H in a magnetic field of 1.5 and in a tube of radius 4, m = −1, odd in z: a lower bound from the local energy, built term by term

An electron moves at distance r from a charge 1 fixed at the origin, and at distance ρ from the z axis. A magnetic field of strength 1.5 is parallel to z. In the symmetric gauge, and with spin left out, it adds 1.5²/8 times the squared distance from the axis, and 1.5/2 times the angular momentum about it. A hard wall confines it to ρ ≤ 4. E is the lowest level with angular momentum −1 about the z axis that is odd in z. In atomic units
  H = −∇²/2 + V, with V = −1/r − 3/4 + 9ρ²/32.
A large variational calculation gives E ≈ 0.521996 (computed). The task is to prove a lower bound without a basis set.

The configurations are 0 ≤ ρ ≤ r with ρ ≤ 4. The lowest state is unique and has no nodes beyond those that its symmetry forces, so it is χ times a function of r and ρ, where χ = (x − iy)z. As ∇²χ = 0, ∇²(χf) = χΔf, where Δf = ∇²f + 2∇χ·∇f/χ. Then
  |∇r|² = 1, |∇ρ|² = 1, ∇r·∇ρ = ρ/r, Δr = 6/r, Δρ = 3/ρ.

The local energy of φ = χ exp(−S) is
  W = Hφ/φ = V + ΔS/2 − |∇S|²/2.
For any state ψ of this form, integration by parts gives ⟨ψ|H − W|ψ⟩ = ∫|∇ψ − ψ∇φ/φ|²/2 ≥ 0, so E ≥ inf W (Barta's inequality). Here S must be finite inside the region. It may have cusps, but no kink across a surface, which would add a delta function to W. W is concave in the coefficients of S, so optimizing them is a convex problem with one constraint for each configuration, and only a few constraints are active. Adding a multiple of f to S changes W at the rate Δf/2 − ∇S·∇f. It can raise the best bound by at most its coefficient times the sum of these rates, weighted by the active constraints' Lagrange multipliers. Limits are for ε → 0⁺. Where W diverges, the constraint is that its leading coefficient is not negative, and the rates are those of that coefficient. The rates use the printed coefficients. Multipliers and optimized values are only computed. The multipliers add up to 1, apart from those where W diverges, and negligible ones are left out. “Proved” means that W ≥ the bound, with its denominators cleared, was verified rigorously for all configurations by Bernstein subdivision. Proved bounds are rounded down, and the gaps and their percentages come from the bounds and E as printed.

Start with S = αr + β ln(16 − ρ²), for which
  W = (3α − 1)/r − α²/2 − 3/4 + 9ρ²/32 − 4β/(16 − ρ²) + 2αβρ²/(r(16 − ρ²)) − 2(β² + β)ρ²/(16 − ρ²)².
With β = −1 and α = 0.4, E ≥ −0.58 is proved, which leaves a gap of 1.1 to the computed E.
At the optimum, the active constraints are:
  (1) r = 5, ρ = 0 (along the axis): W = −α²/2 + 3α/5 − β/4 − 19/20, multiplier 0.56
  (2) r = 1/ε, ρ = 0 (far away, along the axis): W → −α²/2 − β/4 − 3/4, multiplier 0.44
  (3) r = 4, ρ = 4 − ε (at the wall, perpendicular to the axis): ε²W → −β²/2 − β/2, multiplier 0.5
Constraint (1) lies on ρ = 0, where
  W = (3α − 1)/r − α²/2 − β/4 − 3/4.

Each new term comes from a scan of simple ones, with constants sized from the variational wave function. Every candidate in turn is added, with all the coefficients roughly optimized, and one is picked by how much of the gap it closes, with a penalty for a long Δf. The other candidates shown are sampled afterwards, favouring those that gain, but leaving out any that beat it or nearly tie. Pairs of the candidates shown are tried too, though some may be skipped. A pair is kept only if it looks clearly better than those tried that include the term picked and have no tiny coefficient. The search also tries dropping a term that it added earlier, or changing any constant in it. These tries are reported only when they are adopted.

Round 1. About 60 candidates are tried for a term γf, including these:
  f = ρ, Δf = 3/ρ. It makes εW → 3γ/2 at r = 5 + ε, ρ = ε, so γ ≥ 0.
  f = ρ²/(1 + r)², Δf = 8/(1 + r)² − 20ρ²/(r(1 + r)³) + 6ρ²/(1 + r)⁴.
  f = r², Δf = 14. It makes ε²W → −2γ² at r = 1/ε, ρ = 0, so γ = 0.
  f = ρ²/(10 + ρ²), Δf = 800/(10 + ρ²)³.
  f = ρ², Δf = 8.
  f = ρ⁴, Δf = 24ρ².
  f = ρ²/(3 + ρ²), Δf = 72/(3 + ρ²)³.
With all the coefficients optimized again:
  f | rates at (1), (2), (3) | weighted sum | best γ | bound
  ρ | +∞, +∞, 0 | +∞ | 0.65 | 0.27
  ρ²/(1 + r)² | 0.11, 0, 0 | 0.062 | no gain (meaning under about 1% of what is left to gain)
  ρ²/(10 + ρ²) | 0.4, 0.4, 0 | 0.4 | 3.0 | 0.33
  ρ² | 4, 4, 0 | 4 | 0.29 | 0.38
  ρ⁴ | 0, 0, 0 | 0 | no gain
  ρ²/(3 + ρ²) | 1.3, 1.3, 0 | 1.3 | 1.5 | 0.17
Keep ρ², so that S = αr + β ln(16 − ρ²) + γρ².
With γ = 0.29, β = −0.2 and α = 0.4, E ≥ 0.373 is proved, which leaves a gap of 0.15.
At the optimum, the active constraints are:
  (1) r = 1.78, ρ = 1.78 (perpendicular to the axis): multiplier 0.724
  (2) r = 1/ε, ρ = 0 (far away, along the axis): W → −α²/2 − β/4 + 4γ − 3/4, multiplier 0.27
  (3) r = 3.6, ρ = 3.6 (perpendicular to the axis): multiplier 0.006
Constraint (1) lies on r = ρ, where
  W = (3α − 1)/ρ + 4γ − 3/4 + 9ρ²/32 − 4β/(16 − ρ²) − 2βρ²/(16 − ρ²)² − (α + 2γρ − 2βρ/(16 − ρ²))²/2.

Round 2. About 60 candidates are tried for a term δf, including these:
  f = ρ²/(10 + r²), Δf = 8/(10 + r²) − 22ρ²/(10 + r²)² + 8r²ρ²/(10 + r²)³.
  f = ρ³/r, Δf = 15ρ/r − 10ρ³/r³.
  f = rρ², Δf = 8r + 10ρ²/r. It makes εW → 4δ at r = 1/ε, ρ = 0, so δ ≥ 0.
  f = ρ³/(1 + r), Δf = 15ρ/(1 + r) − 12ρ³/(r(1 + r)²) + 2ρ³/(1 + r)³.
  f = ρ⁶/r⁵, Δf = 48ρ⁴/r⁵ − 60ρ⁶/r⁷.
  f = ln(10 + r), Δf = 6/(r(10 + r)) − 1/(10 + r)².
With all the coefficients optimized again:
  f | rates at (1), (2), (3) | weighted sum | best δ | bound
  ρ²/(10 + r²) | −0.19, 0, −0.45 | −0.14 | −0.71 | 0.470
  ρ³/r | −2.8, 0, −19 | −2.1 | −0.056 | 0.467
  rρ² | 1.9, +∞, −83 | +∞ | no gain
  ρ³/(1 + r) | −1.4, 0, −16 | −1.1 | −0.083 | 0.461
  ρ⁶/r⁵ | −4.9, 0, −4.6 | −3.6 | −0.054 | 0.433
  ln(10 + r) | 0.013, 0, −0.16 | 0.0085 | 1.4 | 0.384
Keep ρ²/(10 + r²), so that S = αr + β ln(16 − ρ²) + γρ² + δρ²/(10 + r²).
With δ = −0.7, γ = 0.335, β = 0 and α = 0.47, E ≥ 0.468 is proved, which leaves a gap of 0.054.
At the optimum, the active constraints are:
  (1) r = 2.9, ρ = 0 (along the axis): W = −α²/2 + 30α/29 − β/4 + 4γ + 400δ/1841 − 127/116, multiplier 0.64
  (2) r = 2.62, ρ = 2.62 (perpendicular to the axis): multiplier 0.36
  (3) r = 4, ρ = 4 − ε (at the wall, perpendicular to the axis): ε²W → −β²/2 − β/2, multiplier 0.12

Round 3. About 55 candidates are tried for a term ηf, including these:
  f = ln(50 + r²), Δf = 14/(50 + r²) − 4r²/(50 + r²)².
  f = ln(1 + r), Δf = 6/(r(1 + r)) − 1/(1 + r)².
  f = ρ⁴/r, Δf = 24ρ²/r − 12ρ⁴/r³.
  f = ρ³/r.
  f = r²/(50 + r²), Δf = 14/(50 + r²) − 22r²/(50 + r²)² + 8r⁴/(50 + r²)³.
  f = ln(5 + ρ), Δf = 3/(ρ(5 + ρ)) − 1/(5 + ρ)². It makes εW → 3η/10 at r = 5 + ε, ρ = ε, so η ≥ 0.
  f = ρ²/(10 + ρ²).
With all the coefficients optimized again:
  f | rates at (1), (2), (3) | weighted sum | best η | bound
  ln(50 + r²) | 0.068, −0.074, 0 | 0.017 | 0.75 | 0.480
  ln(1 + r) | 0.11, −0.30, 0 | −0.038 | −0.13 | 0.474
  ρ⁴/r | 0, −27, 0 | −9.7 | −0.0043 | 0.506
  ρ³/r | 0, −8.5, 0 | −3.1 | −0.019 | 0.499
  r²/(50 + r²) | 0.054, −0.069, 0 | 0.0097 | 1.1 | 0.477
  ln(5 + ρ) | +∞, −0.21, 0 | +∞ | 0.24 | 0.490
  ρ²/(10 + ρ²) | 0.4, −0.30, 0 | 0.15 | 0.34 | 0.500
Keep ρ⁴/r, so that S = αr + β ln(16 − ρ²) + γρ² + δρ²/(10 + r²) + ηρ⁴/r.
With η = −0.0043, δ = −1.1, γ = 0.36, β = −0.014 and α = 0.514, E ≥ 0.5051 is proved, which leaves a gap of 0.017.
At the optimum, the active constraints are:
  (1) r = 2.62, ρ = 1.12 (at 25° to the axis): multiplier 0.58
  (2) r = 3.18, ρ = 1.97 (at 38° to the axis): multiplier 0.39
  (3) r = 3.1, ρ = 3.1 (perpendicular to the axis): multiplier 0.03
  (4) r = 4, ρ = 4 − ε (at the wall, perpendicular to the axis): ε²W → −β²/2 − β/2, multiplier 0.0032

Round 4. About 50 candidates are tried for a term ζf, including these:
  f = ρ²/(1 + r)².
  f = ln(1 + r).
  f = ρ⁶/r⁵.
  f = ρ²/r, Δf = 8/r − 8ρ²/r³.
  f = ln(50 + r²).
With all the coefficients optimized again:
  f | rates at (1), (2), (3), (4) | weighted sum | best ζ | bound
  ρ²/(1 + r)² | 0.12, −0.11, −0.33, 0 | 0.017 | 0.18 | 0.5076
  ln(1 + r) | 0.052, −0.12, −0.39, 0 | −0.028 | −0.23 | 0.5118
  ρ⁶/r⁵ | 0.185, 0.111, −4.39, 0 | 0.019 | no gain
  ρ²/r | 0.64, −0.62, −2.5, 0 | 0.054 | 0.055 | 0.5075
  ln(50 + r²) | 0.043, −0.028, −0.14, 0 | 0.0098 | 1.2 | 0.5169
Keep ln(50 + r²), so that S = αr + β ln(16 − ρ²) + γρ² + δρ²/(10 + r²) + ηρ⁴/r + ζ ln(50 + r²).
With ζ = 1.24, η = −0.0033, δ = −0.88, γ = 0.3471, β = −0.0068 and α = 0.3936, E ≥ 0.5168 is proved, which leaves a gap of 0.0052.
At the optimum, the active constraints are:
  (1) r = 3.64, ρ = 1.74 (at 29° to the axis): multiplier 0.65
  (2) r = 2.2, ρ = 0.8 (at 21° to the axis): multiplier 0.19
  (3) r = 1.3, ρ = 1.3 (perpendicular to the axis): multiplier 0.08
  (4) r = 10, ρ = 0 (along the axis): multiplier 0.04
  (5) r = 3.1, ρ = 3.1 (perpendicular to the axis): multiplier 0.04

Round 5. About 50 candidates are tried for a term κf, including these:
  f = ρ²/(50 + r²), Δf = 8/(50 + r²) − 22ρ²/(50 + r²)² + 8r²ρ²/(50 + r²)³.
  f = ρ. It makes εW → 3κ/2 at r = 5 + ε, ρ = ε, so κ ≥ 0.
  f = ρ⁶, Δf = 48ρ⁴.
  f = ρ⁴/(r³(1 + r)), Δf = 24ρ²/(r³(1 + r)) − 30ρ⁴/(r⁵(1 + r)) − 8ρ⁴/(r⁴(1 + r)²) + 2ρ⁴/(r³(1 + r)³).
With all the coefficients optimized again:
  f | rates at (1), (2), (3), (4), (5) | weighted sum | best κ | bound
  ρ²/(50 + r²) | −0.012, 0.053, 0.013, 0.027, −0.17 | −0.0024 | −1.3 | 0.5175
  ρ | −0.47, 1.2, −0.022, +∞, −2.0 | +∞ | no gain
  ρ⁶ | 92, 8.6, 42, 0, −2000 | −15 | −0.000015 | 0.5170
  ρ⁴/(r³(1 + r)) | 0.029, 0.16, −1.9, 0, −0.57 | −0.13 | −0.00090 | 0.5170
Keep ρ²/(50 + r²), so that S = αr + β ln(16 − ρ²) + γρ² + δρ²/(10 + r²) + ηρ⁴/r + ζ ln(50 + r²) + κρ²/(50 + r²).
With κ = −1.3, ζ = 1.2, η = −0.0031, δ = −0.74, γ = 0.361, β = 0 and α = 0.4033, E ≥ 0.5173 is proved, which leaves a gap of 0.0047.
At the optimum, the active constraints are:
  (1) r = 4.03, ρ = 1.73 (at 25° to the axis): multiplier 0.61
  (2) r = 2.6, ρ = 0.8 (at 18° to the axis): multiplier 0.21
  (3) r = 1.44, ρ = 1.44 (perpendicular to the axis): multiplier 0.15
  (4) r = 3.2, ρ = 3.2 (perpendicular to the axis): multiplier 0.03

Round 6. Try other constants in the term ρ²/(10 + r²), written as ρ²/(k + r²):
  k = 2: 0.5173
  k = 5: 0.5190
Keep k = 5, so that S = αr + β ln(16 − ρ²) + γρ² + δρ²/(5 + r²) + ηρ⁴/r + ζ ln(50 + r²) + κρ²/(50 + r²).
With κ = −3.5, ζ = 1.39, η = −0.0029, δ = −0.246, γ = 0.3762, β = −0.006 and α = 0.3845, E ≥ 0.5189 is proved, which leaves a gap of 0.0031.
At the optimum, the active constraints are:
  (1) r = 2.14, ρ = 1.25 (at 36° to the axis): multiplier 0.51
  (2) r = 5.15, ρ = 1.67 (at 19° to the axis): multiplier 0.42
  (3) r = 2.9, ρ = 2.9 (perpendicular to the axis): multiplier 0.07

Round 7. About 40 candidates are tried for a term νf, including these:
  f = r/(10 + ρ²), Δf = 6/(r(10 + ρ²)) − 8r/(10 + ρ²)² − 4ρ²/(r(10 + ρ²)²) + 8rρ²/(10 + ρ²)³. It makes εW → −ν/25 at r = 1/ε, ρ = 0, so ν ≤ 0.
  f = ρ⁴/(10 + r), Δf = 24ρ²/(10 + r) − 14ρ⁴/(r(10 + r)²) + 2ρ⁴/(10 + r)³.
  f = ρ⁶.
  f = ρ²/(2 + ρ), Δf = 8/(2 + ρ) − 7ρ/(2 + ρ)² + 2ρ²/(2 + ρ)³.
  f = ρ⁴/r², Δf = 24ρ²/r² − 22ρ⁴/r⁴.
With all the coefficients optimized again:
  f | rates at (1), (2), (3) | weighted sum | best ν | bound
  r/(10 + ρ²) | 0.015, −0.00057, 0.0097 | 0.0081 | no gain
  ρ⁴/(10 + r) | 0.86, 0.65, −9.6 | 0.040 | 0.0029 | 0.51908
  ρ⁶ | 40, 88, −1100 | −20 | −0.000047 | 0.51982
  ρ²/(2 + ρ) | 0.23, −0.17, −1.5 | −0.059 | −0.0048 | 0.51919
  ρ⁴/r² | 1.55, 0.361, −12.3 | 0.081 | 0.00068 | 0.51905
Keep ρ⁶, so that S = αr + β ln(16 − ρ²) + γρ² + δρ²/(5 + r²) + ηρ⁴/r + ζ ln(50 + r²) + κρ²/(50 + r²) + νρ⁶.
With ν = −0.00005, κ = −3, ζ = 1.42, η = −0.0036, δ = −0.27, γ = 0.3556, β = −0.2318 and α = 0.38, E ≥ 0.5197 is proved, which leaves a gap of 0.0023.

In all, S = 0.38r − 0.2318 ln(16 − ρ²) + 0.3556ρ² − 0.27ρ²/(5 + r²) − 0.0036ρ⁴/r + 1.42 ln(50 + r²) − 3ρ²/(50 + r²) − 0.00005ρ⁶
gives E ≥ 0.5197. The gap is 0.21% of the first one. Optimized, all the terms give 0.5198, and leaving out one that was added earlier would give:
  without ρ²: −0.56
  without ρ²/(5 + r²): 0.496
  without ρ⁴/r: 0.5061
  without ln(50 + r²): 0.5040
  without ρ²/(50 + r²): 0.5086